16 spin-½ electrons on Haldane's sphere at 2l = 11 with softened Coulomb repulsion in graphene's n = 1 level, total spin 1

N = 16 spin-½ electrons share the 12 orbitals of one Landau level on a sphere, a finite shell with l = 11/2. That is the value 2l = (3/4) N − 1 of the singlet ν = 4/3 state. With n_m the number of pairs of angular momentum 2l − m (spin triplets for odd m, singlets otherwise), and Haldane's pseudopotentials V_m as coefficients,
H = 0.5254 n₀ + 0.4389 n₁ + 0.3785 n₂ + 0.3348 n₃ + 0.3044 n₄ + 0.283 n₅ + 0.2676 n₆ + 0.2564 n₇ + 0.2484 n₈ + 0.2428 n₉ + 0.2393 n₁₀ + 0.2376 n₁₁.
These are the rounded values for 1/√(r² + 1) (in units of e²/εℓ) in graphene's n = 1 level (equal parts of n = 0 and n = 1), with r the chord in magnetic lengths ℓ and radius √5. There is no neutralizing background. Bound the lowest energy E with total spin S = 1.

Bounds are rounded outwards (lower ones down, upper ones up), and the certificate's constant down. Gaps come from the printed numbers.

The 12 numbers n_m ≥ 0 sum to 120, of which S(S + 1)/2 + 3N(N − 2)/8 = 85 are triplets. Spread evenly over the pair states they give 41.901, the mean energy of all 113,256 states with S = S_z = 1. The best S = 1 vector in 8,284 occupation states (4 s) gives E ≤ 41.305. Gaps to the upper bound are given as shares of the 0.596 gained below that mean.

Minimizing ⟨H⟩ over mean n_m, under conditions that every state obeys, bounds E from below. The rank-k density multipole has the square G_k = 16 + 2 Σ R_k(m) n_m ≥ 0, where the 6j symbol in R_k(m) = 12(−1)^m{11/2 11/2 11−m; 11/2 11/2 k} makes it a polynomial in x = (11 − m)(12 − m)/71.5 − 1: R₁ = x, R₂ = (429 x² + 6 x − 143)/280. The spin density gives G′_k = 48 + 2 (Σ_triplet − 3 Σ_singlet) R_k n_m ≥ 0. The eight holes form h_m = n_m − (1/3) w_m ≥ 0 pairs in a channel of w_m states, so n₀ ≥ 23/3, n₁ ≥ 21, n₂ ≥ 19/3 and so on.
With G₁ alone, the minimum 38.987 has n₃ = 82.6, n₄ = 35 and n₅ = 2.4, where R₁ ≈ 0.007, −0.217, −0.413 and G₁ = 0.
With G₁ and G₂ alone, the minimum 40.971 has n₁ ≈ 18.37, n₂ = 35, n₃ ≈ 39.41 and n₁₁ ≈ 27.22, where R₂ ≈ −0.055, −0.403, −0.510, 1.000 and G₁ = G₂ = 0.
With G₁, …, G₃ alone, the minimum 41.252 has n₁ ≈ 47.20, n₃ ≈ 3.33, n₄ = 35, n₇ ≈ 29.22 and n₉ ≈ 5.24, where R₃ ≈ −0.429, −0.049, 0.287, 0.176, −0.532 and G₁ = G₂ = G₃ = 0.
With G₁, …, G₄ alone, the minimum 41.253 has n₀ ≈ 4.28, n₁ ≈ 36.66, n₃ ≈ 16.71, n₄ ≈ 30.72, n₇ ≈ 21.18 and n₉ ≈ 10.44, where R₄ ≈ 0.181, −0.478, 0.395, 0.276, −0.432, 0.269 and G₁ = G₂ = G₃ = G₄ = 0.
Each row gives the bound, and the multipole that its minimum violates most (relative to its constant term), both from unrounded n_m.
conditions | E ≥ | gap | worst multipole | time
G_k, k ≤ 1 | 38.987 | 389% | G₂ = −101 | 1 ms
G_k, k ≤ 2 | 40.971 | 56% | G₃ = −86 | 2 ms
G_k, k ≤ 3 | 41.252 | 8.9% | G₄ = −30 | 2 ms
G_k, k ≤ 4 | 41.253 | 8.7% | G₆ = −29 | 3 ms
G_k, k ≤ 5 | 41.253 | 8.7% | G₆ = −30 | 3 ms
G_k, k ≤ 6 | 41.256 | 8.2% | G₇ = −33 | 3 ms
G_k, k ≤ 8 | 41.259 | 7.7% | G′₃ = −18 | 5 ms
all G_k, G′_k | 41.259 | 7.7% | all ≥ 0 | 10 ms
+ holes | 41.261 | 7.4% | all ≥ 0 | 20 ms
Onsager's choice, subtracting the potential's own multipole expansion, gives 41.255 (gap 8.4%).

A rounded certificate for the full linear program subtracts
0.0803 G₁ + 0.02358 G₂ + 0.00357 G₃ + 0.00004 G₅ + 0.00006 G₆ + 0.00028 h₀ + 0.00053 h₂ + 0.00009 h₅ + 0.00006 h₆ + 0.00002 h₈ − 0.00001 (triplets − 85)
from H, leaving the constant −1.714710 and pair energies ≥ 0.358126. So E ≥ 120·0.358126 − 1.714710 ≥ 41.260. The best trial state's excess of 0.045 over that sits, by unrounded values, in G₂ (49%), G₃ (33%), G₁ (10%) and h₂ (4%), with the other 4% in smaller terms. The unrounded certificate, which isn't printed, proves the stronger 41.261.

For cubic O, O†O + OO† has no three-body part, so it constrains the n_m too. Its positivity for O = a†a†a† (T1: 28 blocks up to 4×4, 60 ms) leaves the bound as it is. Adding O = a†a†a (T2: 33 blocks up to 12×12, 0.1 s) gives 41.280 (gap 4.2%). In all, 41.280 ≤ E ≤ 41.305, with the lower bound from the run with T2, whose own certificate isn't printed.

The mean n_m for m ≤ 9 at each optimum, and the structure factor from all the unrounded n_m (uncertified):
m | x | spread evenly | linear program | + T1, T2 | best trial
0 | 0.85 | 10.32 | 7.67 | 7.67 | 7.77
1 | 0.54 | 27.05 | 26.27 | 25.46 | 26.12
2 | 0.26 | 8.53 | 6.33 | 10.40 | 9.87
3 | 0.01 | 21.89 | 26.58 | 23.87 | 22.81
4 | −0.22 | 6.73 | 12.31 | 7.26 | 7.05
5 | −0.41 | 16.74 | 13.00 | 16.16 | 17.11
6 | −0.58 | 4.94 | 3.67 | 4.89 | 5.19
7 | −0.72 | 11.59 | 10.14 | 11.26 | 11.44
8 | −0.83 | 3.14 | 2.33 | 3.27 | 3.52
9 | −0.92 | 6.44 | 6.82 | 6.77 | 6.26
G_k/16 for k = 1, …, 11, linear program: 0, 0, 0, 1.21, 0, 0, 0.07, 0.65, 0.59, 0.49, 0.37.
+ T1, T2: 0.00, 0.02, 0.14, 0.61, 0.50, 0.40, 0.34, 0.37, 0.39, 0.42, 0.36.
Best trial: 0.003, 0.06, 0.26, 0.43, 0.44, 0.42, 0.39, 0.36, 0.35, 0.38, 0.44.

The same conditions, spin by spin:
S | E ≥ | E ≤
0 | 41.280 | 41.295
1 | 41.280 | 41.305
2 | 41.280 | 41.316
3 | 41.281 | 41.314
4 | 41.287 | 41.327
No spin is excluded for the ground state. A Zeeman term −B S_z forces S = 4 when B > 0.046.